Which of P, Q, G, T1 and T2 are needed: 8 electrons in 7 orbitals of dichlorosilylene with its Cl1–Si–Cl3 angle at 85°

Dichlorosilylene (Cl₂Si, SMILES Cl[Si]Cl, with its heavy atoms numbered from the left), with its Cl1–Si–Cl3 angle set to 85°. It lies in the yz plane. Bond lengths in Å: Cl1–Si, Si–Cl3 2.05. We keep 8 electrons in 7 localized RHF/cc-pVDZ orbitals, and freeze the other 40. Filled in the mean field: 1 = σ(Si–Cl3), 2 = s(Si), 3 = px(Cl3), 4 = p(Cl3). Empty: 5 = px(Si), 6 = σ*(Cl1–Si–Cl3), 7 = py(Si).

H = Σ h_pq E_pq + ½ Σ (pq|rs)(E_pq E_rs − δ_qr E_ps), where E_pq = a_p†a_q + b_p†b_q, and a and b annihilate up and down electrons. Our bounds are for this finite model, defined by these rounded integrals, with h_pq = h_qp, (pq|rs) = (qp|rs) = (rs|pq) and all others zero. Repulsion integrals under 8 were replaced by their mean field. All energies are in millihartree.
h11 = −3719, h22 = −2331, h33 = −3153, h44 = −3165, h55 = −2158, h66 = −2170, h77 = −2097, h12 = −130, h14 = 22, h16 = −224, h17 = 191, h24 = −15, h26 = 186, h27 = −219, h35 = 168, h46 = 49, h47 = 76, h67 = 288
(11|11) = 626, (11|22) = 278, (11|33) = 460, (11|44) = 461, (11|55) = 299, (11|66) = 372, (11|77) = 322, (22|22) = 452, (22|33) = 213, (22|44) = 205, (22|55) = 361, (22|66) = 316, (22|77) = 355, (33|33) = 494, (33|44) = 452, (33|55) = 249, (33|66) = 292, (33|77) = 255, (44|44) = 521, (44|55) = 234, (44|66) = 290, (44|77) = 254, (55|55) = 355, (55|66) = 316, (55|77) = 314, (66|66) = 364, (66|77) = 313, (77|77) = 345
(12|12) = 9, (13|13) = 51, (14|14) = 47, (16|16) = 49, (17|17) = 32, (25|25) = 72, (26|26) = 35, (27|27) = 66, (34|34) = 27, (35|35) = 26, (36|36) = 9, (46|46) = 11, (47|47) = 10, (56|56) = 26, (57|57) = 17, (67|67) = 30
(11|12) = 22, (11|14) = −8, (11|16) = 52, (11|17) = −49, (11|26) = −45, (11|27) = 46, (11|35) = −27, (11|47) = −13, (11|67) = −64, (22|16) = −37, (22|17) = 38, (22|26) = 27, (22|35) = 33, (22|47) = 13, (33|16) = 62, (33|17) = −53, (33|26) = −32, (33|27) = 32, (33|35) = −60, (33|46) = −14, (33|47) = −23, (33|67) = −49, (44|16) = 69, (44|17) = −58, (44|26) = −30, (44|27) = 32, (44|35) = −55, (44|46) = −20, (44|47) = −31, (44|67) = −48, (55|12) = 9, (55|16) = −28, (55|17) = 22, (55|26) = −16, (55|35) = 27, (66|12) = 11, (66|14) = −18, (66|16) = −19, (66|26) = −31, (66|35) = 11, (77|12) = 8, (77|16) = −15, (77|17) = 20, (77|26) = −8, (77|35) = 15
(12|26) = −9, (12|27) = 16, (13|25) = 15, (13|36) = 10, (13|37) = −9, (13|56) = −16, (13|57) = 8, (14|27) = 9, (14|46) = 13, (14|47) = −11, (16|17) = −34, (16|35) = −26, (16|46) = −10, (16|47) = −10, (16|67) = −15, (17|35) = 21, (17|47) = 10, (17|67) = 10, (23|25) = 13, (25|36) = −8, (25|56) = −22, (27|67) = −14, (35|47) = 9, (35|67) = 10

We want the energy E of the lowest singlet to within 0.3. In which order should the standard conditions be added, and which make others redundant? The variational 2-RDM (two-electron reduced density matrix) lower bound, or bootstrap, is a semidefinite program. Its unknowns are the one- and two-body moments (expectation values), and it minimizes ⟨H⟩ under conditions that the true state meets. The moments that it finds, the minimizer, need not be those of any state. They can be taken real, and averaged over spin rotations and the changes of orbitals' signs that leave H unchanged. They obey the sum rules ⟨N⟩ = 8, ⟨E_pq N⟩ = 8⟨E_pq⟩ and ⟨S²⟩ = 0, with ⟨b_p†a_q S₊⟩ = 0 since S₊ = Σ a_p†b_p annihilates a singlet. The usual conditions are ⟨O†O⟩ ≥ 0 for every O that removes two electrons (the P condition), adds two (Q) or moves one (G), and each splits into a singlet and a triplet block by the spin of O. We start with P alone. We leave aside doublet T2, which is by far the largest block. At each step we try several further conditions, and keep the cheapest that meets the target, or else the cheapest that gains at least nine tenths as much as the best.

For orbital 1, say, α1 = a1†a1, β1 = b1†b1, α1′ = 1 − α1, n1 = E11, m1 = 2 − n1, S1 is its spin, and z1, s1 and d1 project on zero, single and double occupation. A configuration lists the number of electrons in each orbital. The upper bound comes from a trial state, here the lowest singlet eigenvector, at −14660.358. Its main configurations, with their weights rounded down, are 2222000 96.6%, 2022200 1.5%, 2022002 0.56%, 2212100 0.22%, 1212110 0.21%, 1212101 0.15%. Numbers are computed in floating point unless they are called proved. Proved bounds are rounded outwards. Unproved energies and gains can be off by 1 in their last digit, as we round them so that they add up. Working uses the printed numbers, an expectation value given without working uses the unrounded moments, and a 0 may be a small number rounded.

Step 1. P alone gives −17511.108, which leaves a gap of 2850.750. We show a few of the moments, rounded, in units of 10⁻³. We mostly pick ones that differ a lot from the trial state's, or that a test below depends on.
moment | meaning | trial state | minimizer
m4 | holes in p(Cl3) | 1 | 1975
z1 | σ(Si–Cl3) empty | 2 | −2499
z2 | s(Si) empty | 22 | −2821
m1m2 | holes in σ(Si–Cl3) times holes in s(Si) | 1 | 13310
S1·S2 | spin correlation of σ(Si–Cl3) and s(Si) | −1 | −2560
E61 | an electron from σ(Si–Cl3) to σ*(Cl1–Si–Cl3) | −3 | 877
E71 | an electron from σ(Si–Cl3) to py(Si) | 0 | −720
Against the trial state, the minimizer changes the terms of H that move no electrons by −1046.95. Among the others, it saves most on moving an electron from σ(Si–Cl3) to σ*(Cl1–Si–Cl3) (−831.03), then an electron from σ(Si–Cl3) to py(Si) (−633.78).

To find the numbered tests, we scan thousands of simple inequalities at the minimizer, and pick a few that it breaks, favouring short ones with a large estimated gain.

(1) X = m1 − m2 takes integer values, so X² ≥ X.
⟨X⟩ = ⟨m1 − m2⟩ = −1555 − (−1821) = 266
⟨X²⟩ = ⟨m1 + m2 + 2 z1 + 2 z2 − 2 m1m2⟩ = −1555 + (−1821) + 2(−2499) + 2(−2821) − 2(13310) = −40636
⟨½X(X − 1)⟩ = ½(−40636) − ½(266) = −20451, which is impossible. The trial state gives 68.

(2) This tests a diagonal element of Q on s(Si), with u = a2†b2†.
⟨u†u⟩ = ⟨α2′β2′⟩ = −2821, which is impossible. The trial state gives 21.7.

Erdahl's T1 condition is ⟨O†O + OO†⟩ ≥ 0 for any sum O of products of three annihilators. The three-body terms cancel. T2 is like T1, but for products of a creator followed by two annihilators. Doublet or quartet limits O to that spin.
A condition's cost is its number of Lagrange multipliers: one for an equation or inequality, and r(r + 1)/2 for each spin block with r rows, which makes 3724 for P, Q and G. Its least eigenvalue is that of its matrix at the current minimizer, in the moments' units, with a row for each distinct product of operators. Its gain is the rise in the bound when we add it and solve again.
condition | cost | least eigenvalue | gain
singlet Q | 406 | −2934 | 2105.402
triplet Q | 231 | −989 | 1884.076
singlet G | 1225 | −11802 | 2834.935
triplet G | 1225 | −5901 | 2377.115
doublet T1 | 6328 | −2956 | 2120.006
quartet T1 | 630 | −1000 | 1719.791
quartet T2 | 10878 | −5901 | 2391.558
We keep singlet G, and the gap falls to 15.815.

Step 2.
moment | meaning | trial state | minimizer
d5 | px(Si) doubly occupied | 17 | 34
m3 | holes in px(Cl3) | 10 | 43
S3·S4 | spin correlation of px(Cl3) and p(Cl3) | 0 | −51
E43² | a pair from px(Cl3) to p(Cl3) | 0 | −130
E52² | a pair from s(Si) to px(Si) | −243 | −311
With K = n5 + n6 + n7 electrons excited, ⟨K(K − 1)⟩/⟨K⟩ would be 1 for double excitations alone. It is 0.99 in the trial state and 1.90 in the minimizer, whose excitations come in larger bunches.

(3) The spin of px(Cl3) can couple to px(Si) only while that holds one electron, and S3·S5 is −¾ in a singlet and ¼ in a triplet. So S3·S5 ≥ −¾ s5.
⟨¾ s5 + S3·S5⟩ = ¾(3) + (−13) = −10.75, which is impossible. The trial state gives 0.3.

T2′ extends T2 by letting each of its two squares add its own single annihilators, on any of the same orbitals, to O.
(4) This tests the amplitude for moving a pair from px(Cl3) to p(Cl3) with the T2′ operators u = b4†a3b3 and v = β4′a4, writing (u,v) for ⟨u†v + vu†⟩.
(u,u) = ⟨α3β3β4′ + α3′β3′β4⟩ = ⟨β4′ + α3′β3′ − α3′β4′ − β3′β4′⟩ = 14 + (−12) − 19 − (−15) = −2, which is already impossible
(v,v) = ⟨α4β4′ + α4′β4′⟩ = ⟨β4′⟩ = 14
(u,v) = ⟨a4†b4†b3a3⟩ = −65
For O = u + v, (O,O) = −2 + 14 + 2(−65) = −118, which is impossible. The trial state gives 2.4.

condition | cost | least eigenvalue | gain
singlet Q | 406 | −82 | 8.273
triplet Q | 231 | −15 | 2.901
triplet G | 1225 | −69 | 6.536
doublet T1 | 6328 | −80 | 10.722
quartet T1 | 630 | −13 | 1.879
quartet T2 | 10878 | −73 | 11.349
The last addition has cut the gain of quartet T1 from 1719.791 to 1.879. We keep doublet T1, and the gap falls to 5.093.

Step 3. The unit is now 10⁻⁴.
moment | meaning | trial state | minimizer
n6 | electrons in σ*(Cl1–Si–Cl3) | 79 | 185
z1 | σ(Si–Cl3) empty | 23 | −9
m2n6 | holes in s(Si) times electrons in σ*(Cl1–Si–Cl3) | 39 | 213
S1·S6 | spin correlation of σ(Si–Cl3) and σ*(Cl1–Si–Cl3) | −18 | −54
E61² | a pair from σ(Si–Cl3) to σ*(Cl1–Si–Cl3) | −578 | −972

(5) This tests the amplitude for moving a pair from σ(Si–Cl3) to σ*(Cl1–Si–Cl3) with the G operators u = b1†a6 and v = b6†a1.
⟨u†u⟩ = ⟨β1′α6⟩ = −1, which is already impossible
⟨v†v⟩ = ⟨α1β6′⟩ = ⟨1 − α1′ − β6 + α1′β6⟩ = 10000 − 47 − 93 + (−1) = 9859
⟨u†v⟩ = ⟨−a6†b6†b1a1⟩ = 486
For O = 20u − v, ⟨O†O⟩ = 400(−1) + 9859 − 40(486) = −9981, which is impossible. The trial state gives 4197.

(6) This tests the amplitude for moving a pair from σ(Si–Cl3) to σ*(Cl1–Si–Cl3) with the Q operators u = a1†b1†, v = a6†b6† and w = a7†b7†.
⟨u†u⟩ = ⟨α1′β1′⟩ = −9, which is already impossible
⟨v†v⟩ = ⟨α6′β6′⟩ = ⟨1 − α6 − β6 + α6β6⟩ = 10000 − 93 − 93 + 53 = 9867
⟨w†w⟩ = ⟨α7′β7′⟩ = ⟨1 − α7 − β7 + α7β7⟩ = 10000 − 119 − 119 + 90 = 9852
⟨u†v⟩ = ⟨a6†b6†b1a1⟩ = −486
⟨u†w⟩ = ⟨a7†b7†b1a1⟩ = −342
⟨v†w⟩ = ⟨a7†b7†b6a6⟩ = 54
For O = 20u + v + w, ⟨O†O⟩ = 400(−9) + 9867 + 9852 + 40(−486) + 40(−342) + 2(54) = −16893, which is impossible. The trial state gives 9399.

condition | cost | least eigenvalue | gain
singlet Q | 406 | −81 | 3.772
triplet Q | 231 | −18 | 1.218
triplet G | 1225 | −46 | 2.948
quartet T1 | 630 | −13 | 0.357
quartet T2 | 10878 | −32 | 1.937
We keep singlet Q, and the gap falls to 1.321.

Step 4. The unit is now 10⁻⁵.
moment | meaning | trial state | minimizer
n6 | electrons in σ*(Cl1–Si–Cl3) | 786 | 1081
z2 | s(Si) empty | 2167 | 2276
m2n6 | holes in s(Si) times electrons in σ*(Cl1–Si–Cl3) | 392 | 971
m3m4 | holes in px(Cl3) times holes in p(Cl3) | 45 | −135
E62² | a pair from s(Si) to σ*(Cl1–Si–Cl3) | −5242 | −7205
Against the trial state, the minimizer changes the terms of H that move no electrons by +2.41. Among the others, it saves most on moving a pair from s(Si) to σ*(Cl1–Si–Cl3) (−0.69), then a pair from s(Si) to py(Si) (−0.54), then a pair from σ(Si–Cl3) to σ*(Cl1–Si–Cl3) (−0.30).

(7) This tests the amplitude for moving an electron from σ(Si–Cl3) to s(Si) with the T2 operators u = b2†a1a2, v = b1†a1a2 and w = b2†a1a6.
(u,u) = ⟨α1α2β2′ + α1′α2′β2⟩ = ⟨β2′ + α1′α2′ − α1′β2′ − α2′β2′⟩ = 2303 + 91 − 106 − 2276 = 12
(v,v) = ⟨α1β1′α2 + α1′β1α2′⟩ = ⟨β1′ − α1′β1′ + α1′α2′ − β1′α2′⟩ = 528 − 273 + 91 − 106 = 240
(w,w) = ⟨α1β2′α6 + α1′β2α6′⟩ = ⟨α1′ − α1′β2′ − α1′α6 + β2′α6⟩ = 528 − 106 − 303 + 237 = 356
(u,v) = ⟨−b2†b1 + b2†b1α1′ + b2†b1α2′⟩ = −392 + 41 + 267 = −84
(u,w) = ⟨−a6†a2α1′ + a6†a2β2′⟩ = −(−35) + 46 = 81
(v,w) = ⟨−a6†b1†b2a2⟩ = −13
For O = 4u + v − w, (O,O) = 16(12) + 240 + 356 + 8(−84) − 8(81) − 2(−13) = −506, which is impossible. The trial state gives 455.

(8) This tests the spins and occupations of px(Cl3) and p(Cl3) with the Q operators u = a3†b4† and v = b3†a4†.
⟨u†u⟩ = ⟨α3′β4′⟩ = −18, which is already impossible
⟨v†v⟩ = ⟨β3′α4′⟩ = −18, which is already impossible
⟨u†v⟩ = ⟨−a3†b4†b3a4⟩ = −31
For O = u + v, ⟨O†O⟩ = −18 + (−18) + 2(−31) = −98, which is impossible. The trial state gives 23.3.

condition | cost | least eigenvalue | gain
triplet Q | 231 | −81 | 0.447
triplet G | 1225 | −69 | 0.198
quartet T1 | 630 | −5.4 | 0.001
quartet T2 | 10878 | −95 | 0.412
We keep triplet Q, and the gap falls to 0.874.

Step 5.
moment | meaning | trial state | minimizer
d5 | px(Si) doubly occupied | 1686 | 1730
m4 | holes in p(Cl3) | 145 | 260
m1m2 | holes in σ(Si–Cl3) times holes in s(Si) | 100 | 333
S3·S5 | spin correlation of px(Cl3) and px(Si) | −511 | −555
E72² | a pair from s(Si) to py(Si) | −14894 | −15391

(9) This tests the amplitude for moving two electrons from px(Cl3) and px(Si) to s(Si) and σ*(Cl1–Si–Cl3) with the T2 operators u = b5†a3a5, v = b4†a3a4 and w = b5†a2a6.
(u,u) = ⟨α3α5β5′ + α3′α5′β5⟩ = ⟨α5 − α3′α5 + α3′β5 − α5β5⟩ = 2105 − 509 + 139 − 1730 = 5
(v,v) = ⟨α3α4β4′ + α3′α4′β4⟩ = ⟨β4′ + α3′α4′ − α3′β4′ − α4′β4′⟩ = 130 + 17 − 14 − 34 = 99
(w,w) = ⟨α2β5′α6 + α2′β5α6′⟩ = ⟨α6 + α2′β5 − α2′α6 − β5α6⟩ = 460 + 1594 − 174 − 103 = 1777
(u,v) = ⟨−a4†b5†b4a5⟩ = −24
(u,w) = ⟨a2†a6†a5a3⟩ = 154
(v,w) = 0
For O = 11u + 3v − w, (O,O) = 121(5) + 9(99) + 1777 + 66(−24) − 22(154) − 6(0) = −1699, which is impossible. The trial state gives 1712.

condition | cost | least eigenvalue | gain
triplet G | 1225 | −43 | 0.137
quartet T1 | 630 | 3.8 | 0.000
quartet T2 | 10878 | −69 | 0.371
We keep quartet T2, and the gap falls to 0.503.

We stop here, at our limit of five steps.

The bound falls short of the target.

We are left with singlet P, triplet P, singlet G, doublet T1, singlet Q, triplet Q and quartet T2, which cost 19705 and leave 0.503. For comparison, P, Q and G leave 2.208, and all nine blocks leave 0.470. Adding all of T2′ to those, at a cost of 74781, would leave 0.027.

For the conditions that we kept, the Lagrange multipliers write H as a constant plus terms with nonnegative expectation values (a sum-of-squares certificate, too long to print). Rounding them and the trial state, checking in exact arithmetic and rounding the result outwards proves −14660.862 ≤ E ≤ −14660.358.
Evaluating the certificate in the trial state shows where the remaining gap is, rounded so as to add up: 0.022 in singlet P, 0.108 in singlet G, 0.120 in doublet T1, 0.071 in singlet Q, 0.031 in triplet Q and 0.151 in quartet T2. The other condition has under 0.001.